Vibrational levels v = 0 to 5 of ³¹P¹²⁷I

The ³Σ⁻ state of ³¹P¹²⁷I, not rotating and with electron spin ignored, is modelled in cm⁻¹ on the whole line by

H = −1.327 d²/dx² + V, V = 24810y² − 500y³ + 800y⁴ + 200y⁵ + 500y⁶, y = 1 − e⁻ˣ < 1.

Here x = 1.4(r − 2.399) for a bond length r in Å, and the reduced mass 24.897 u gives the kinetic coefficient K = 1.327. V was fitted to CCSD(T)/def2-TZVPP energies from 2.18 to 2.72 Å (rms error 0.3 cm⁻¹ about its unrounded minimum) and made to keep a single well outside that range; the rounded numbers define H.

Enclose the eigenvalues E₀ < … < E₅. Could a single Morse curve have these 6 levels? All claims are about this model, not about experiment.

Bounds, including derived ones and any figure marked "at least", are rounded outwards (lower ones down, upper ones up). Unless stated otherwise, widths and differences come from the printed numbers.

A lower bound on E₅ from a trial function needs one on E₆ first. The Morse curve M = 24800(y − 0.0003)² − 2 lies under V, since V − M ≈ 1.998 + 14.88y + 10y² − 500y³ + 800y⁴ + 200y⁵ + 500y⁶ is never negative for y ≤ 1 (Sturm's theorem). Its levels, 362.7112(v + ½) − 1.327(v + ½)² − 2, are lower bounds by the min–max principle: E₀ ≥ 179.0, E₁ ≥ 539.0, E₂ ≥ 896.4, E₃ ≥ 1251.2, E₄ ≥ 1603.3, E₅ ≥ 1952.7 and E₆ ≥ 2299.5.

As trial functions take φ_v = exp(−(136.34 − v)x − 136.9e⁻ˣ) L_v^(272.68 − 2v)(273.8e⁻ˣ), with L a Laguerre polynomial. They are the eigenfunctions of a Morse curve close to 24870(y − 0.000438)², and their mean energies ε and variances σ² are rational. Kato's inequalities, ε − σ²/(β − ε) ≤ E_v ≤ ε + σ²/(ε − α) for E_(v−1) ≤ α < ε < β ≤ E_(v+1), pass each level's best bound so far to its neighbour. Going down, the first step is 1956.60062 − 6.9997/(2299.5 − 1956.60062) for E₅. Going up from E₀ ≤ 181.1429, the first step is 541.42790 + 2.120/360.285 for E₁.

v | ε | σ² | lower | upper
0 | 181.14285 | 1.077 | 181.1398 | 181.1429
1 | 541.42790 | 2.120 | 541.4219 | 541.4338
2 | 899.11267 | 1.994 | 899.1070 | 899.1183
3 | 1254.20075 | 2.000 | 1254.1950 | 1254.2064
4 | 1606.69561 | 3.316 | 1606.6861 | 1606.7051
5 | 1956.60062 | 6.9997 | 1956.5802 | 1956.6207

Lehmann's method uses all functions at once: if (H − λ)(H − 2299.5) is negative on a j-dimensional space, at least j levels lie between λ and 2299.5, and as at most 6 lie below that, E_(6−j) > λ. Take exp(−(131.34 + k)x − 136.9e⁻ˣ) for k = 0, …, N − 1, which span φ₀ to φ₅ at N = 6. With Ritz values from above, the widths, in parts per million of the fundamental (360.3 cm⁻¹), are as follows. The first row is the table above, and the others are taken before rounding. Only the first row's time includes optimizing the exponents.

functions | E₀ | E₁ | E₂ | E₃ | E₄ | E₅ | time
one each | 8.6 | 33 | 31 | 32 | 53 | 110 | 600 ms
N = 6 | <0.001 | 0.024 | 0.56 | 3.5 | 10 | 48 | 7 ms
N = 10 | <0.001 | <0.001 | <0.001 | <0.001 | <0.001 | 0.051 | 10 ms
N = 14 | <0.001 | <0.001 | <0.001 | <0.001 | <0.001 | <0.001 | 10 ms

For v = 2, ε is provably below E_v (by 0.00070), so the mean alone would have been a false upper bound. The best of these enclosures for ³¹P¹²⁷I, rounded outwards, are:

v | E_v | E_v − 2E_(v−1) + E_(v−2)
0 | [181.14011, 181.14012] | –
1 | [541.42781, 541.42782] | –
2 | [899.11337, 899.11338] | [−2.60216, −2.60212]
3 | [1254.20049, 1254.20050] | [−2.59846, −2.59842]
4 | [1606.69278, 1606.69279] | [−2.59485, −2.59481]
5 | [1956.59375, 1956.59376] | [−2.59134, −2.59130]

A Morse spectrum has equal second differences, so these levels are not one. Extrapolating it from the lowest three gives 10E₂ − 15E₁ + 6E₀ for v = 5. That lies in [1956.55706, 1956.55737], and is too low by at least 0.036 cm⁻¹.

Gaps and ratios use the printed bounds unless stated. Intermediate decimals and uncertified values are each rounded from full precision.